Three Coulomb attractions of strengths 1, 4 and 1 between masses 2, 3 and ∞

In the 3D continuum (ħ = 1), three particles with masses 2, 3 and ∞ have
H = p₁²/4 + p₂²/6 − 1/r₁₂ − 4/r₁₃ − 1/r₂₃.
E is the bottom of the spectrum, with particle 3 fixed.

Final and intermediate bounds are rounded outwards (lower ones down, upper ones up), with their coefficients rounded in the safe direction and the minima after the result to the nearest. Gaps come from the printed bounds.

1. Pairs. If the momentum k is conjugate to a separation r, then ak² − g/r is a hydrogen atom, so at least −g²/(4a). A sum of such terms is at least the sum of their minima. If each particle splits its kinetic energy equally among its pairs, they get a = 5/24, 1/8, 1/12, and E ≥ −(1/(5/24) + 16/(1/8) + 1/(1/12))/4 = −36.2.

2. Better shares. Each of these momenta is conjugate to its pair's separation, and is squared using p₃ as a name for −p₁ − p₂:
k₁₂ = p₁/4 − 3p₂/4, k₁₂² = p₁²/4 + 3p₂²/4 − 3p₃²/16
k₁₃ = 0.9p₁ − p₃/10, k₁₃² = 0.9p₁² − 0.09p₂² + p₃²/10
k₂₃ = 1.02p₂ + p₃/50, k₂₃² = 0.0204p₁² + 1.02p₂² − p₃²/50
The kinetic energy is at least 0.119k₁₂² + 0.242k₁₃² + 0.0972k₂₃², term by term:
p₁²: (1/4)·0.119 + 0.9·0.242 + 0.0204·0.0972 ≤ 1/4
p₂²: (3/4)·0.119 − 0.09·0.242 + 1.02·0.0972 ≤ 1/6
p₃²: −(3/16)·0.119 + 0.1·0.242 − 0.02·0.0972 ≤ 0
So E ≥ −(1/0.119 + 16/0.242 + 1/0.0972)/4 ≥ −21.21.

3. Local energy. The positive ψ = exp(−1.2r₁₂ − 8r₁₃ − 3r₂₃) cancels every 1/r, and by Barta's inequality E is at least the least value of
Hψ/ψ = −0.6 − 16 − 3/2 − 4.8·cos θ₁ − 1.2·cos θ₂,
where θᵢ is the triangle's angle at i. The cosine terms are largest on a line with particle 3 in the middle, where they give 4.8 + 1.2 = 6. So E ≥ −24.1.

4. A trial state. Any state's mean energy bounds E from above. Put r₁₂ = x + y, r₁₃ = x + z, r₂₃ = y + z, with volume r₁₂r₁₃r₂₃ dx dy dz. For the weight exp(−αx − βy − γz), let Π = αβγ. In units of 1/Π³, the overlap (the integral of 1) is 2(α + β + γ)(αβ + αγ + βγ) − 4Π, and the integral of 1/r₁₂ is 2α²β² + (α + β + γ)Π. By parts, ψ = e^(−F) has ⟨p²⟩ = ⟨∇²F⟩/2. Take ψ = exp(−r₁₂/2 − 5r₁₃ − 5r₂₃/2).
ψ² has (α, β, γ) = (11, 6, 15), Π = 990 and overlap 2·32·321 − 4·990 = 16584. 1/r₁₂ gives 2·66² + 31680 = 40392, 1/r₁₃ gives 2·165² + 31680 = 86130 and 1/r₂₃ gives 2·90² + 31680 = 47880.
Then p₁² gives (1/2)·40392 + 5·86130 = 450846 and p₂² gives (1/2)·40392 + (5/2)·47880 = 139896. The kinetic energy is (1/4)·450846 + (1/6)·139896 = 272055/2 and the net attraction is 40392 + 4·86130 + 47880 = 432792.
Multiplying the exponents by λ gives ⟨H⟩ ≤ 8.2024λ² − 26.096λ. At λ ≈ 1.591, E ≤ −26.096²/(4·8.2024) ≤ −20.75.

Result: −21.21 ≤ E ≤ −20.75. Relative to the trial state's total binding, 20.75, the gaps are 74.5% (equal shares), 2.2% (tuned shares) and 16.1% (local energy). A large basis gives −20.81 (uncertified), 0.4 above the lower bound and 0.06 below the upper.

Since ⟨k²⟩ ≥ ⟨1/r⟩², step 2 also shows that the true ground state has Σ a(⟨1/r⟩ − g/(2a))² ≤ 21.21 − 20.75 = 0.46. Hence
⟨1/r₁₂⟩ lies within √(0.46/0.119) of 1/(2·0.119), so between 2.23 and 6.17; the trial state has 3.88.
⟨1/r₁₃⟩ lies within √(0.46/0.242) of 4/(2·0.242), so between 6.88 and 9.65; the trial state has 8.26.
⟨1/r₂₃⟩ lies within √(0.46/0.0972) of 1/(2·0.0972), so between 2.96 and 7.32; the trial state has 4.59.

Second case. Three particles with masses 2, 3 and ∞ have
H = p₁²/4 + p₂²/6 − 1/r₁₂ − 4/r₁₃ − 2/r₂₃.

1. Pairs. If each particle splits its kinetic energy equally among its pairs, they get a = 5/24, 1/8, 1/12, and E ≥ −(1/(5/24) + 16/(1/8) + 4/(1/12))/4 = −45.2.

2. Better shares. Each of these momenta is conjugate to its pair's separation, and is squared using p₃ as a name for −p₁ − p₂:
k₁₂ = 0.4p₁ − 0.6p₂, k₁₂² = 0.4p₁² + 0.6p₂² − 0.24p₃²
k₁₃ = 0.94p₁ − 0.06p₃, k₁₃² = 0.94p₁² − 0.0564p₂² + 0.06p₃²
k₂₃ = 0.95p₂ − p₃/20, k₂₃² = −0.0475p₁² + 0.95p₂² + p₃²/20
The kinetic energy is at least 0.0871k₁₂² + 0.235k₁₃² + 0.134k₂₃², term by term:
p₁²: 0.4·0.0871 + 0.94·0.235 − 0.0475·0.134 ≤ 1/4
p₂²: 0.6·0.0871 − 0.0564·0.235 + 0.95·0.134 ≤ 1/6
p₃²: −0.24·0.0871 + 0.06·0.235 + 0.05·0.134 ≤ 0
So E ≥ −(1/0.0871 + 16/0.235 + 4/0.134)/4 ≥ −27.36.

3. Local energy. The positive ψ = exp(−1.2r₁₂ − 8r₁₃ − 6r₂₃) cancels every 1/r, and by Barta's inequality E is at least the least value of
Hψ/ψ = −0.6 − 16 − 6 − 4.8·cos θ₁ − 2.4·cos θ₂,
where θᵢ is the triangle's angle at i. The cosine terms are largest on a line with particle 3 in the middle, where they give 4.8 + 2.4 = 7.2. So E ≥ −29.8.

4. A trial state. Take ψ = exp(−r₁₂/2 − 5r₁₃ − 4r₂₃).
ψ² has (α, β, γ) = (11, 9, 18), Π = 1782 and overlap 2·38·459 − 4·1782 = 27756. 1/r₁₂ gives 2·99² + 67716 = 87318, 1/r₁₃ gives 2·198² + 67716 = 146124 and 1/r₂₃ gives 2·162² + 67716 = 120204.
Then p₁² gives (1/2)·87318 + 5·146124 = 774279 and p₂² gives (1/2)·87318 + 4·120204 = 524475. The kinetic energy is (1/4)·774279 + (1/6)·524475 = 1123929/4 and the net attraction is 87318 + 4·146124 + 2·120204 = 912222.
Multiplying the exponents by λ gives ⟨H⟩ ≤ 10.124λ² − 32.865λ. At λ ≈ 1.623, E ≤ −32.865²/(4·10.124) ≤ −26.67.

Result: −27.36 ≤ E ≤ −26.67. Relative to the trial state's total binding, 26.67, the gaps are 69.5% (equal shares), 2.6% (tuned shares) and 11.7% (local energy). A large basis gives −26.71 (uncertified).

Since ⟨k²⟩ ≥ ⟨1/r⟩², step 2 also shows that the true ground state has Σ a(⟨1/r⟩ − g/(2a))² ≤ 27.36 − 26.67 = 0.69. Hence
⟨1/r₁₂⟩ lies within √(0.69/0.0871) of 1/(2·0.0871), so between 2.92 and 8.56; the trial state has 5.11.
⟨1/r₁₃⟩ lies within √(0.69/0.235) of 4/(2·0.235), so between 6.79 and 10.23; the trial state has 8.54.
⟨1/r₂₃⟩ lies within √(0.69/0.134) of 2/(2·0.134), so between 5.19 and 9.74; the trial state has 7.03.

Third case. Three particles with masses 2, 3 and ∞ have
H = p₁²/4 + p₂²/6 − 1/r₁₂ − 6/r₁₃ − 2/r₂₃.

1. Pairs. If each particle splits its kinetic energy equally among its pairs, they get a = 5/24, 1/8, 1/12, and E ≥ −(1/(5/24) + 36/(1/8) + 4/(1/12))/4 = −85.2.

2. Better shares. Each of these momenta is conjugate to its pair's separation, and is squared using p₃ as a name for −p₁ − p₂:
k₁₂ = p₁/4 − 3p₂/4, k₁₂² = p₁²/4 + 3p₂²/4 − 3p₃²/16
k₁₃ = 0.95p₁ − p₃/20, k₁₃² = 0.95p₁² − 0.0475p₂² + p₃²/20
k₂₃ = p₂, k₂₃² = p₂²
The kinetic energy is at least 4k₁₂²/61 + 15k₁₃²/61 + 31k₂₃²/240, term by term:
p₁²: (1/4)(4/61) + 0.95·(15/61) = 1/4
p₂²: (3/4)(4/61) − 0.0475·(15/61) + 31/240 = 1/6
p₃²: −(3/16)(4/61) + 0.05·(15/61) = 0
So E ≥ −(1/(4/61) + 36/(15/61) + 4/(31/240))/4 ≥ −48.16.

3. Local energy. The positive ψ = exp(−1.2r₁₂ − 12r₁₃ − 6r₂₃) cancels every 1/r, and by Barta's inequality E is at least the least value of
Hψ/ψ = −0.6 − 36 − 6 − 7.2·cos θ₁ − 2.4·cos θ₂,
where θᵢ is the triangle's angle at i. The cosine terms are largest on a line with particle 3 in the middle, where they give 7.2 + 2.4 = 9.6. So E ≥ −52.2.

4. A trial state. Take ψ = exp(−r₁₂/2 − 6r₁₃ − 7r₂₃/2).
ψ² has (α, β, γ) = (13, 8, 19), Π = 1976 and overlap 2·40·503 − 4·1976 = 32336. 1/r₁₂ gives 2·104² + 79040 = 100672, 1/r₁₃ gives 2·247² + 79040 = 201058 and 1/r₂₃ gives 2·152² + 79040 = 125248.
Then p₁² gives (1/2)·100672 + 6·201058 = 1256684 and p₂² gives (1/2)·100672 + (7/2)·125248 = 488704. The kinetic energy is (1/4)·1256684 + (1/6)·488704 = 1186865/3 and the net attraction is 100672 + 6·201058 + 2·125248 = 1557516.
Multiplying the exponents by λ gives ⟨H⟩ ≤ 12.235λ² − 48.166λ. At λ ≈ 1.968, E ≤ −48.166²/(4·12.235) ≤ −47.40.

Result: −48.16 ≤ E ≤ −47.40. Relative to the trial state's total binding, 47.40, the gaps are 79.7% (equal shares), 1.6% (tuned shares) and 10.1% (local energy). A large basis gives −47.49 (uncertified).

In the trial state at λ = 1.968, ⟨p₁²⟩ ≈ 150.52, ⟨p₂²⟩ ≈ 58.534 and ⟨p₃²⟩ ≈ 196.99. The pair terms of step 2 then average:
12: (4/61)·44.595 − 6.1270 ≈ −3.20, against the minimum −3.81
13: (15/61)·150.06 − 6·12.237 ≈ −36.52, against the minimum −36.60
23: (31/240)·58.534 − 2·7.6227 ≈ −7.68, against the minimum −7.74